28 spin-polarized electrons in a two-dimensional parabolic dot

N = 28 spin-polarized electrons have H = Σ½(pᵢ² + rᵢ²) + ΣV(rᵢⱼ) on ℝ², in oscillator units, with V = 0.5/r for each of 378 pair distances r. The ratio of the oscillator length to the effective Bohr radius is thus 0.5. E is the ground-state energy.

Bounds are rounded outwards (lower ones down, upper ones up), and the constants in the Onsager bound in the safe direction. Gaps come from the printed numbers.

Filling shells gives 1 × 1 + 2 × 2 + 3 × 3 + 4 × 4 + 5 × 5 + 6 × 6 + 7 × 7 = 140 for V = 0, of which 139 is internal. Keeping fractions x of the internal kinetic energy and y of the trap leaves 139√(xy).

Tangent: convexity in r² gives 1/r ≥ 3/(2 × 3.55) − r²/(2 × 3.55³). Over 378 pairs that uses 28 × 0.5/3.55³ = 0.31293 of the trap, so E ≥ 1 + 139√0.68707 + 283.5/3.55, at least 196.07.

Pairs: give them 0.01 of the kinetic energy and 0.32 of the trap, as 0.02p²/28 + 0.32r²/56 + 0.5/r each. Its levels are certified to be at least 0.2164 in odd states. So E ≥ 1 + 139√(0.99 × 0.68) + 378 × 0.2164 ≥ 196.84. Giving them everything, as Hall and Post do, yields 146.68.

Onsager: centre a countercharge 28 on the centre of mass, ρ = 0, with surface density ∝ √(4.5² − ρ²). In the plane its potential is at least 21π(1 − ρ²/40.5)/4.5, and its self-energy is 235.2π/4.5. Spreading each electron on a sphere of radius 4.5/√84 costs at most √84/4.5. As field energy is positive, ΣV + 0.36200 × ½Σρᵢ² ≥ 0.5 × (246.300 − 57.028) up to rounding, so E ≥ 1 + 139√0.63800 + 94.636, at least 206.66.

From above, take the closed-shell determinant at internal frequency Ω. By relative quanta q, with 1/r in units of √(πΩ/2):
q | pairs | ⟨1/r⟩ | product
1 | 24311/256 | 1/2 | 47.482
3 | 27139/256 | 3/8 | 39.754
5 | 10983/128 | 5/16 | 26.814
7 | 7119/128 | 35/128 | 15.208
9 | 7035/256 | 63/256 | 6.763
11 | 2079/256 | 231/1024 | 1.832
The sum is 137.853, so the energy is 1 + 69.5(Ω + 1/Ω) + 86.387√Ω, and Ω = 0.76 gives E ≤ 220.58.

Relative to the shift 220.58 − 140, the gaps are 30% for the tangent, 29% for pairs and 17% for Onsager, so 206.66 ≤ E ≤ 220.58.

For other N:
N | free | tangent point | tangent bound | radius | Onsager | Ω | upper
14 | 50 | 2.95 | 65.92 | 3.9 | 66.52 | 0.81 | 72.09
27 | 133 | 3.5 | 185.47 | 4.45 | 195.01 | 0.77 | 208.32
29 | 148 | 3.55 | 207.62 | 4.55 | 219.27 | 0.76 | 233.88
56 | 396 | 4.25 | 587.59 | 5.3 | 645.53 | 0.72 | 679.48